Two-photon Rabi model with a Kerr term: bounds on ⟨a†a⟩

A doublet (σz = ±1, σ₊ = σ₋† = |↑⟩⟨↓|) couples to an untruncated oscillator a. In units of a's quantum,
H = a†a + 0.5σz + 0.02a†²a² + 0.4(a² + a†²)(σ₊ + σ₋).
Enclose ⟨a†a⟩ in the lowest of the states that H connects to |0,↑⟩ (no quanta).

Bounds are rounded outwards (lower ones down, upper ones up), and pivots are rounded down. Widths come from the printed numbers.

a²σ₋ annihilates |0,↑⟩, and a†²σ₋ and a†²σ₊ alternately generate |0,↑⟩, |2,↓⟩, |4,↑⟩, |6,↓⟩, |8,↑⟩, …. In this chain d(n) = ⟨n|H|n⟩ and β(n) = ⟨n−1|H|n⟩², counting sites from 0.
|4j,↑⟩: d(2j) = 4j + 0.5 + 0.02(4j)(4j−1) = 0.32j² + 3.92j + 0.5, β(2j) = 0.16(4j)(4j−1).
|4j+2,↓⟩: d(2j+1) = (4j+2) − 0.5 + 0.02(4j+2)(4j+1) = 0.32j² + 4.24j + 1.54, β(2j+1) = 0.16(4j+2)(4j+1).
Thus d = 0.5, 1.54, 4.74, 6.1, 9.62, 11.3, 15.14, 17.14, … and β = 0, 0.32, 1.92, 4.8, 8.96, 14.4, 21.12, 29.12, ….

The lowest state is a trial state for H + εa†a, whose lowest level therefore obeys E(ε) ≤ E(0) + ε⟨a†a⟩. So E(0) is needed from above, and E(±ε) from below. The state ψ = (200, −129, 50, −22, 8, −3, 1) has Σψ² = 59699 and Σdψ² = 20000 + 25627.14 + 11850 + 2952.4 + 615.68 + 101.7 + 15.14 = 61162.06, and the links subtract 2(25800√0.32 + 6450√1.92 + 1100√4.8 + 176√8.96 + 24√14.4 + 3√21.12) ≥ 53147.4, so ⟨H⟩ ≤ (61162.06 − 53147.4)/59699 ≤ 0.1343. Its own value of a†a, (33282 + 10000 + 2904 + 512 + 90 + 12)/59699 ≈ 0.784, is no bound.

For ε = 0.05, d(2j) = 0.32j² + 4.12j + 0.5 and d(2j+1) = 0.32j² + 4.44j + 1.64. For any weight q > 0, a link can lower the energy by at most qψ(n)² + (β/q)ψ(n−1)², by a completed square. So H ≥ diag R, with R(n) = d(n) − q(n) − β(n+1)/q(n+1) and q(0) = 0. The weights q(2j) = 0.64(4j) and q(2j+1) = 0.64(4j+2) give
R(2j) = 0.32j² + 4.12j + 0.5 − 0.64(4j) − 0.25(4j+1) = 0.32j² + 0.56j + 0.25,
R(2j+1) = 0.32j² + 4.44j + 1.64 − 0.64(4j+2) − 0.25(4j+3) = 0.32j² + 0.88j − 0.39.
Beyond site 6, R(n) ≥ R(7) = 5.13 ≥ x = 0.17, so there the pivots of H − x, eliminated inwards by p(n) = d(n) − x − β(n+1)/p(n+1), are at least q(n). From q(7) = 8.96, rounding down:
p(6): 15.57 − 29.12/8.96 → 12.32
p(5): 11.63 − 21.12/12.32 → 9.9157
p(4): 9.85 − 14.4/9.9157 → 8.3977
p(3): 6.23 − 8.96/8.3977 → 5.163
p(2): 4.77 − 4.8/5.163 → 3.8403
p(1): 1.47 − 1.92/3.8403 → 0.97
p(0): 0.33 − 0.32/0.97 → 0.0001
All are positive, so E(0.05) ≥ 0.17.

For ε = −0.05, d(2j) = 0.32j² + 3.72j + 0.5 and d(2j+1) = 0.32j² + 4.04j + 1.44. The same q gives R(2j) = 0.32j² + 0.16j + 0.25 and R(2j+1) = 0.32j² + 0.48j − 0.59. Beyond site 6, R(n) ≥ R(7) = 3.73 ≥ x = 0.0907, and from q(7) = 8.96:
p(6): 14.4493 − 29.12/8.96 → 11.1993
p(5): 10.7093 − 21.12/11.1993 → 8.8234
p(4): 9.1293 − 14.4/8.8234 → 7.4972
p(3): 5.7093 − 8.96/7.4972 → 4.5141
p(2): 4.4493 − 4.8/4.5141 → 3.3859
p(1): 1.3493 − 1.92/3.3859 → 0.7822
p(0): 0.4093 − 0.32/0.7822 → 0.0001
So E(−0.05) ≥ 0.0907.

Hence ⟨a†a⟩ ≥ (0.17 − 0.1343)/0.05 = 0.714 and ⟨a†a⟩ ≤ (0.1343 − 0.0907)/0.05 = 0.872. With more digits in the energies, and ⟨a†a⟩ ≈ 0.786 as the scale:
last site kept | ε | lower | upper | width/⟨a†a⟩
3 | ±0.1 | 0.55 | 1.14 | 0.75
3 | ±0.01 | −0.56 | 2.21 | 3.5
3 | ±0.001 | −12.8 | 14.5 | 35
6 | ±0.1 | 0.66 | 0.96 | 0.38
6 | ±0.01 | 0.765 | 0.809 | 0.056
6 | ±0.001 | 0.71 | 0.87 | 0.20
12 | ±0.1 | 0.66 | 0.96 | 0.38
12 | ±0.01 | 0.772 | 0.802 | 0.038
12 | ±0.001 | 0.7850 | 0.7880 | 0.0038

The curvature −E″(0) ≈ 2.9 adds about 2.9|ε| to the width at small ε, while errors in the energies are divided by |ε|. From the row with last site 12 and ε = ±0.001, 0.7850 ≤ ⟨a†a⟩ ≤ 0.7880.